Casimir bounds for spins 1 on a triangular orthobicupola

All 12 sites have spin s = 1. H = Σ J Sᵢ·Sⱼ over 24 bonds:
J = 4 on 1–6, 1–7, 1–10, 2–3, 2–7, 2–10, 3–8, 3–11, 4–5, 4–8, 4–11, 5–9, 5–12, 6–9, 6–12, 7–8, 7–9, 8–9, 10–11, 10–12, 11–12
J = 1 on 1–2, 3–4, 5–6
Bound E₀, the lowest of its 531,441 energies, by splitting H into solvable pieces.

Bounds are rounded outwards (lower ones down, upper ones up). Gaps, the slack and its shares come from the printed numbers.

If H is a sum of pieces, E₀ is at least the sum of their lowest eigenvalues. S(A) sums the spins on the sites A, so S(A)² = Σ s(s+1) + 2Σ Sᵢ·Sⱼ. Two such spins of sizes a and b, coupled to c (written a ⊗ b → c), have S(A)·S(B) = [c(c+1) − a(a+1) − b(b+1)]/2. Images are under the 12 symmetries generated by (7 10)(8 11)(9 12), (1 2)(3 6)(4 5)(8 9)(11 12) and (1 3 5)(2 4 6)(7 8 9)(10 11 12).

Minimizing each bond, E₀ ≥ −3×1×(1 + 1) − 21×4×1×(1 + 1) = −174. That would need S₁·S(2,6,7,10) = −4×2 = −8, below its minimum −5.

A star is a site with some of its neighbours. A linear program shares the couplings among stars:
  0.5 S₁·S(2,6,7,10) ≥ −0.5×1×(4 + 1) = −2.5 [6 images]
  2 S₇·S(1,2,8,9) ≥ −2×1×(4 + 1) = −10 [6 images]
  1.5 S₁·S(6,7,10) ≥ −1.5×1×(3 + 1) = −6 [6 images]
Pairs in several pieces get their full J: 2×0.5 = 1 on 1–2; 2×1.5 + 2×0.5 = 4 on 1–6; 2 + 1.5 + 0.5 = 4 on 1–7; 2×2 = 4 on 7–8 (and pairs equivalent by symmetry). So E₀ ≥ −6×2.5 − 6×10 − 6×6 = −111. No weights do better: ⟨Sᵢ·Sⱼ⟩ = −1 on 1–2, 1–7, 1–10, 2–7, 2–10, 3–4, 3–8, 3–11, 4–8, 4–11, 5–6, 5–9, 5–12, 6–9, 6–12; −2 on 1–6, 2–3, 4–5; −1.5 on 7–8, 7–9, 8–9, 10–11, 10–12, 11–12 obeys all such inequalities at this energy. But it makes S(7,8,9)² = 6 + 2×(−3×1.5) = −3, below its minimum 0.

Adding triangles:
  1.5 S₇·S(1,2,8,9) ≥ −1.5×1×(4 + 1) = −7.5 [6 images]
  2 S₁·S(6,7,10) ≥ −2×1×(3 + 1) = −8 [6 images]
  0.25 S(1,2,7)² ≥ 0; likewise S(1,2,10)², S(3,4,8)², S(3,4,11)², S(5,6,9)² and S(5,6,12)²
  0.5 S(7,8,9)² ≥ 0; likewise S(10,11,12)²
Pairs in several pieces get their full J: 2×0.5 = 1 on 1–2; 2×2 = 4 on 1–6; 2 + 1.5 + 0.5 = 4 on 1–7; 2×1.5 + 1 = 4 on 7–8 (and pairs equivalent by symmetry). Subtract the squares' s(s+1) terms, 7.5×2 = 15. So E₀ ≥ −6×7.5 − 6×8 − 15 = −108. Bicliques such as S(1,2)·S(7,10) gain nothing.

S(A)², S(B)² and S(A)·S(B) commute, so mixed pieces are solvable too, bonded or not:
  −(13/153) S₁·S(2,3,8,9,11) + (13/918) S(2,3,8,9,11)² is least at 1 ⊗ 3 → 4: −(13/153)×3 + (13/918)×12 = −13/153 [12 images]
  −(13/459) S(7,8)·S(5,6,9,12) + (1/306) S(7,8)² + (1/54) S(5,6,9,12)² is least at 2 ⊗ 1 → 3: −(13/459)×2 + (1/306)×6 + (1/54)×2 = 0 [6 images]
  (52/27) S₇·S(1,2,8,9) + (13/54) S(1,2,8,9)² is least at 1 ⊗ 4 → 3: (52/27)×(−5) + (13/54)×20 = −130/27 [6 images]
  −(26/153) S₇·S(3,4,5,8) + (13/306) S(3,4,5,8)² is least at 1 ⊗ 2 → 3: −(26/153)×2 + (13/306)×6 = −13/153 [12 images]
  (814/459) S₁·S(6,7,10) − (43/918) S(6,7,10)² is least at 1 ⊗ 3 → 2: (814/459)×(−4) − (43/918)×12 = −3514/459 [6 images]
  −(1/27) S₁·S₂ ≥ −(1/27)×1×1 = −1/27; likewise S₃·S₄ and S₅·S₆
  −(113/459) S₁·S₉ ≥ −(113/459)×1×1 = −113/459 [12 images]
Pairs in several pieces get their full J: 2×13/27 + 4×13/153 + 2×1/27 − 1/27 − 4×13/153 = 1 on 1–2; 2×13/153 − 2×13/153 = 0 on 1–3; 2×814/459 + 4×13/153 + 4×13/459 = 4 on 1–6; 52/27 + 814/459 + 2×13/153 + 2×1/27 + 2×13/459 = 4 on 1–7; 13/27 + 2×13/459 − 13/459 − 2×13/153 − 2×26/153 = 0 on 1–8; 13/27 + 13/153 + 2×13/459 − 13/459 − 13/153 − 43/459 − 26/153 − 113/459 = 0 on 1–9; 2×52/27 + 13/27 + 2×13/459 + 1/153 − 2×13/459 − 2×26/153 = 4 on 7–8; 2×1/27 + 4×13/459 − 2×43/459 = 0 on 7–10; 2×13/459 − 2×13/459 = 0 on 7–11 (and pairs equivalent by symmetry). Subtract the squares' s(s+1) terms, (1271/153)×2 = 2542/153. So E₀ ≥ −12×13/153 − 6×130/27 − 12×13/153 − 6×3514/459 − 3×1/27 − 12×113/459 − 2542/153 = −14771/153.

Any state's mean energy bounds E₀ from above. A collinear state with 3…7, 10 down frustrates 1–2, 3–4, 4–5, 5–6, 8–9, 11–12 and gives −18×4 + 3×1 + 3×4 = −57. In a coupled state Sᵢ acts as gᵢS(A) (projection theorem), with g = 1 at first. Joining A to B adds the energy K times the product S(A)·S(B), where K = Σ J gᵢgⱼ over the bonds between them:
  Align S(7,10) to 2: g = 1/2.
  Align S(8,11) to 2: g = 1/2.
  Align S(9,12) to 2: g = 1/2.
  S₅ with S(9,12), 1 ⊗ 2 → 1: product (2 − 2 − 6)/2 = −3, K = 2×4×(1/2) = 4, energy −12; g scales by (2 − 3)/2 = −1/2 and 3/2.
  S₁ with S(5,9,12), 1 ⊗ 1 → 2: product (6 − 2 − 2)/2 = 1, K = 0, energy 0; g scales by 1/2 and 1/2.
  S(1,5,9,12) with S₆, 2 ⊗ 1 → 1: product (2 − 6 − 2)/2 = −3, K = 4×(1/2) + 1×(−1/4) + 2×4×(3/8) = 4.75, energy −14.25; g scales by (6 − 3)/2 = 3/2 and −1/2.
  S₄ with S(8,11), 1 ⊗ 2 → 1: product (2 − 2 − 6)/2 = −3, K = 2×4×(1/2) = 4, energy −12; g scales by (2 − 3)/2 = −1/2 and 3/2.
  S₂ with S(4,8,11), 1 ⊗ 1 → 2: product (6 − 2 − 2)/2 = 1, K = 0, energy 0; g scales by 1/2 and 1/2.
  S(1,5,6,9,12) with S(7,10), 1 ⊗ 2 → 1: product (2 − 2 − 6)/2 = −3, K = 2×4×(1/2)×(3/4) + 2×4×(1/2)×(9/16) = 5.25, energy −15.75; g scales by (2 − 3)/2 = −1/2 and 3/2.
  S(1,5,6,7,9,10,12) with S(2,4,8,11), 1 ⊗ 2 → 1: product (2 − 2 − 6)/2 = −3, K = 1×(−3/8)×(1/2) + 4×(−1/4)×(3/16) + 2×4×(1/2)×(3/4) + 2×4×(3/8)×(3/4) + 2×4×(−9/32)×(3/8) = 129/32, energy −387/32; g scales by (2 − 3)/2 = −1/2 and 3/2.
  S(1,2,4…12) with S₃, 1 ⊗ 1 → 0: product (0 − 2 − 2)/2 = −2, K = 4×(3/4) + 1×(−3/8) + 2×4×(9/16) = 7.125, energy −14.25.
So E₀ ≤ −2×12 − 2×14.25 − 15.75 − 387/32 = −2571/32, with S = 0.

method | certified E₀ | relative gap to −87.852
24 bonds | ≥ −174.000 | 98.1%
+ 132 stars | ≥ −111.000 | 26%
+ 8 triangles | ≥ −108.000 | 23%
+ 9 bicliques | ≥ −108.000 | 23%
57 pieces as above | ≥ −96.543 | 9.9%
best mixed pieces found on pairs, ≤ 6 connected sites, stars or bicliques (0.1 s) | ≥ −96.205 | 9.5%
SDP, ⟨O†O⟩ ≥ 0 for O linear in the spins (10 moments, <0.1 s) | ≥ −132.403 | 51%
SDP, O quadratic (236 moments, 0.3 s) | ≥ −89.787 | 2.2%
collinear | ≤ −57.000 | 35%
coupled | ≤ −80.343 | 8.5%
matrix-product state (80 multiplets kept, S = 0, 1 s) | ≤ −87.852 | 0

Uncertified ⟨Sᵢ·Sⱼ⟩, averaged over images, in the matrix-product state (coupled state in brackets): 0.812 (0.688) on 1–2, −1.142 (−0.953) on 1–6, −1.281 (−1.250) on 1–7, −0.628 (−0.457) on 7–8. The last split's slack, −87.852 + 96.543 = 8.691, divides among its pieces by how far their means in that state (from unrounded correlations) exceed their minima:
piece | mean | minimum | share with images
(814/459) S₁·S(6,7,10) − (43/918) S(6,7,10)² | −7.066 | −3514/459 | 41%
(52/27) S₇·S(1,2,8,9) + (13/54) S(1,2,8,9)² | −4.476 | −130/27 | 23%
−(26/153) S₇·S(3,4,5,8) + (13/306) S(3,4,5,8)² | 0.028 | −13/153 | 16%
−(113/459) S₁·S₉ | −0.164 | −113/459 | 11%
−(13/153) S₁·S(2,3,8,9,11) + (13/918) S(2,3,8,9,11)² | −0.044 | −13/153 | 6%
−(13/459) S(7,8)·S(5,6,9,12) + (1/306) S(7,8)² + (1/54) S(5,6,9,12)² | 0.044 | 0 | 3%
−(1/27) S₁·S₂ | −0.030 | −1/27 | <0.5%